Weighted Anderson clusters for the spin-1 Heisenberg bond-alternating chain

Each cell n ∈ ℤ has spins aₙ and bₙ of length 1 (ħ = 1), and

H = Σₙ [aₙ·bₙ − 2 bₙ·aₙ₊₁].

Bound the ground-state energy per cell, e, by sharing each coupling among its copies in a finite cluster, equally and then optimally.

Gaps and percentage ranges come from the printed, rounded bounds, and the ranges are rounded outwards (lower ends down, upper ends up).

If the translates of K add up to H, then e is at least K's lowest level. All bounds are verified and rounded outwards. On the consecutive sites a₁, b₁, a₂, equal shares give

K = a₁·b₁ − 2 b₁·a₂.

For total spin 1, with a₁ + b₁ of length 0, 1 or 2, the matrix is [[−2, −4√3/3, 0], [−4√3/3, 0, −√15/3], [0, −√15/3, 4]]. The sectors of K begin at 1 for total spin 0 (1 multiplet), −3.585 for 1 (3), −√7 ≈ −2.646 for 2 (2) and −1 for 3 (1). The lowest is a root of λ³ − 2λ² − 15λ + 18. So e ≥ −3.585.

On the consecutive sites a₁, b₁, a₂, b₂, a₃ (written a₁…a₃), equal shares give

K = (1/2) (a₁·b₁ + a₂·b₂) − b₁·a₂ − b₂·a₃.

The lowest sectors of K begin at −3.056 for total spin 0 (6 multiplets), −3.4863 for 1 (15), −3.169 for 2 (15) and −2.656 for 3 (10). So e ≥ −3.487.

The lowest multiplet has ⟨a₁·b₁⟩ = −1.69 and ⟨a₂·b₂⟩ = −1.50; ⟨b₁·a₂⟩ = 0.92 and ⟨b₂·a₃⟩ = 0.98. To first order, moving part of a positive coupling to a copy with a higher mean, or of a negative coupling to a copy with a lower mean, raises the level. Optimizing and rounding gives

K = 0.25 a₁·b₁ + 0.75 a₂·b₂ − 1.25 b₁·a₂ − 0.75 b₂·a₃.

The lowest sectors of K begin at −3.239 for total spin 0, −3.461 for 1, −3.170 for 2 and −2.710 for 3. So e ≥ −3.461. This cluster's −3.459 in the table below uses the shares before rounding.

Matrix-product states of bond dimension χ give e ≤ −3.237 (χ = 2), −3.336 (χ = 4), −3.352 (χ = 8), −3.360 (χ = 16) and −3.361 (χ = 32 to 48). For 8 of the 14 clusters tried, picked by their results, the table has the lower bound with equal shares, that level's total spin, and the bound with optimized shares. A gap is the distance to −3.361 as a fraction of |e| ≈ 3.361.

cluster | spins | states | equal shares | total spin | gap | optimized | gap | time
a₁b₁a₂ | 3 | 27 | −3.585 | 1 | 6.7% | −3.585 | 6.7% | 0.01 s
a₁…b₂ | 4 | 81 | −3.585 | 0 | 6.7% | −3.585 | 6.7% | 0.02 s
a₁…a₃ | 5 | 243 | −3.487 | 1 | 3.7% | −3.459 | 2.9% | 0.04 s
b₁…a₄ | 6 | 729 | −3.426 | 2 | 1.9% | −3.414 | 1.6% | 0.04 s
a₁…a₄ | 7 | 2187 | −3.449 | 1 | 2.6% | −3.409 | 1.4% | 0.1 s
a₁…b₄ | 8 | 6561 | −3.466 | 0 | 3.1% | −3.408 | 1.4% | 0.3 s
b₁…a₅ | 8 | 6561 | −3.431 | 0 | 2.1% | −3.408 | 1.4% | 0.6 s
a₁…a₅ | 9 | 19683 | −3.429 | 1 | 2.0% | −3.392 | 0.92% | 1 s

So −3.392 ≤ e ≤ −3.361. The lower bound comes from the row a₁…a₅, whose shares are listed below. On a₁…a₄ optimizing gains 0.040. With the rest kept equal, reweighting aₙ·bₙ alone recovers 77% of the unrounded gain; bₙ·aₙ₊₁ alone, 25% (separate gains need not add up).

On a₁…a₅, the rounded shares below, listed from left to right, prove e ≥ −3.392. At the optimum, some state of the lowest level gives all copies of a term one mean. The means are uncertified.

term | copies' means at equal shares | new shares | common mean at the optimum | trial state
aₙ·bₙ | −1.71, −1.52, −1.48, −1.50 | 0.05, 0.31, 0.42, 0.22 | −1.518 | −1.502
bₙ·aₙ₊₁ | 0.91, 0.93, 0.94, 0.98 | −0.36, −0.77, −0.67, −0.2 | 0.937 | 0.930

The classical energy is −3, so fluctuations deepen it by 12.0 to 13.1%. Linear spin-wave theory gives −3.3056, above [−3.392, −3.361].

With coupling J on bₙ·aₙ₊₁, the cluster a₁…a₃ has these rounded best shares. The upper bounds use χ ≤ 16.

J | equal-share bound | shares of aₙ·bₙ | bₙ·aₙ₊₁ | e ≥ | e ≤
−0.5 | −2.192 | 0.2, 0.8 | −0.3, −0.2 | −2.169 | −2.144
−1 | −2.577 | 0.3, 0.7 | −0.6, −0.4 | −2.548 | −2.483
−3 | −4.449 | 0.3, 0.7 | −2, −1 | −4.423 | −4.310
−4 | −5.427 | 0.3, 0.7 | −2.6, −1.4 | −5.403 | −5.282